A random-field ferromagnet on the NbO net, repeating every 24 sites

The infinite NbO net consists of the integer points (x, y, z) with one or two odd coordinates, with metric R² = x² + y² + z². Spins σ = ±1 have H = −Σ J σσ′ − Σ η σ, with bonds on the pairs at R² = 1. The couplings have periods (2,2,2), (2,−2,2) and (−2,2,2). A cell's sites are a (1,0,0), b (0,1,0), c (2,−1,1), d (0,0,1), e (1,0,1), f (0,1,1), g (2,1,1), h (−1,2,1), i (1,2,1), j (1,−1,2), k (1,0,2), l (3,0,2), m (−1,1,2), n (0,1,2), o (1,1,2), p (2,1,2), q (1,2,2), r (0,3,2), s (0,0,3), t (2,0,3), u (2,1,3), v (0,2,3), w (1,2,3), x (1,1,4). Two letters name a bond, which may cross into the next cell. Unless listed, J = 1 and η = 0.

Sample 1: η = −1 on a, c; η = 2 on s; η = 3 on f, u; η = −4 on i; η = 4 on n, x.
Sample 2: η = −1 on f, o; η = 1 on g, v; η = −2 on c, d, s; η = −3 on j; η = 3 on l, u; η = −4 on n, q; η = 4 on e, t.
Sample 3: η = −1 on g, j, t; η = 1 on q; η = −2 on r; η = −3 on c, e, s; η = 3 on a, h, i, l, m, p, u; η = −4 on f, k, w, x.
Sample 4: η = −1 on e, q; η = 1 on a, l, r; η = −2 on b, f; η = 2 on u; η = −3 on w; η = 3 on c, n, o; η = −4 on d, j; η = 4 on m, p.

Bound each sample's ground-state energy per cell, E₀, over all configurations of the infinite lattice.

Per cell, E = −S + 2W, where S is the sum of the strengths |J| and |η|, and W is that sum over the broken (positive) terms. A path of bonds between opposite fields, written [a…b], must break a bond or an end's field. If such paths are weighted so that those through each term add to at most its strength, their total weight is at most W. Those tried here repeat no letter and have at most 6 terms.

Sample 1 has S = 70. Its shortest candidates have 3 terms ([ax], [cn], [cs], [is]), and the best weights give W ≥ 3. Breaking ax, is, c in every cell (a single letter is a field) would pay for these, but gives [amn] no break. Allowing up to 4, 5 terms (12, 28 candidates) gives 5, 6.
The certificate puts weight 1 on [ax], [cs], [is], [itu], [ilx], [iqon]. So E₀ ≥ −70 + 2·6 = −58.
Setting σ = +1 on the whole cell breaks a, c, i, so W = 6 and E₀ = −58. The shortest paths proved 50% of W.

Sample 2 has S = 83. Its shortest candidates have 3 terms ([cv], [de], [du], [ft], [gs]), and the best weights give W ≥ 5. Breaking cv, de, du, ft, gs in every cell would pay for these, but gives [dwv] no break. Allowing up to 4, 5 terms (34, 115 candidates) gives 14, 15.
The certificate puts weight 1 on [cv], [de], [du], [gs], [ekj], [jru], [nft], [opu], [qit], [sht], [csil], [evwq], [eamn], [fdwl], [jbxl]. So E₀ ≥ −83 + 2·15 = −53.
Setting σ = +1 only on t, u breaks du, ft, ht, it, pu, ru, e, g, l, v, so W = 15 and E₀ = −53. The shortest paths proved 33% of W. A ground state can break terms with spare strength only at zero density, and here these are ah, ax, bc, bf, cn, gp, gr, gv, hk, jq, ko, lm, mp, no, oq, rx, tu, n, q, t.

Sample 3 has S = 100. Its shortest candidates have 3 terms ([ae], [ax], [gp], [hk], [hs], [ht], [is], [it], [jq], [lw], [lx], [qw], [ru], [tu]), and the best weights give W ≥ 11. Breaking ae, ax, gp, hk, hs, is, lw, lx, ru, q, t in every cell would pay for these, but gives [cnm] no break. Allowing up to 4 terms (61 candidates) gives 16.
The certificate puts weight 1 on [ae], [ax], [gp], [hs], [ht], [hk], [is], [lx], [lw], [qw], [ru], [fnm], [ftu], [iqj], [kop], [udw]. So E₀ ≥ −100 + 2·16 = −68.
Setting σ = +1 only on a, h, i, l, m, p, t, u breaks ae, ax, du, ft, gp, hk, hs, iq, is, lw, lx, mn, op, ru, q, t, so W = 16 and E₀ = −68. The shortest paths proved 69% of W.

Sample 4 has S = 87. Its shortest candidates have 3 terms ([ae], [bc], [du], [fn], [jr], [lw], [oq]), and the best weights give W ≥ 7. Breaking ae, bc, du, fn, jr, lw, oq in every cell would pay for these, but gives [axb] no break. Allowing up to 4, 5 terms (41, 148 candidates) gives 12, 13.
The certificate puts weight 1 on [ae], [bc], [du], [fn], [jr], [bxl], [ftu], [jko], [jqo], [mlw], [csiq], [cved], [pgvw]. So E₀ ≥ −87 + 2·13 = −61.
Setting σ = −1 only on b, d, f, j, q, w breaks bc, bx, de, du, fn, ft, iq, jk, jr, lw, oq, vw, e, so W = 13 and E₀ = −61. The shortest paths proved 54% of W.

All this took 0.1 s, with the cell's paths already listed.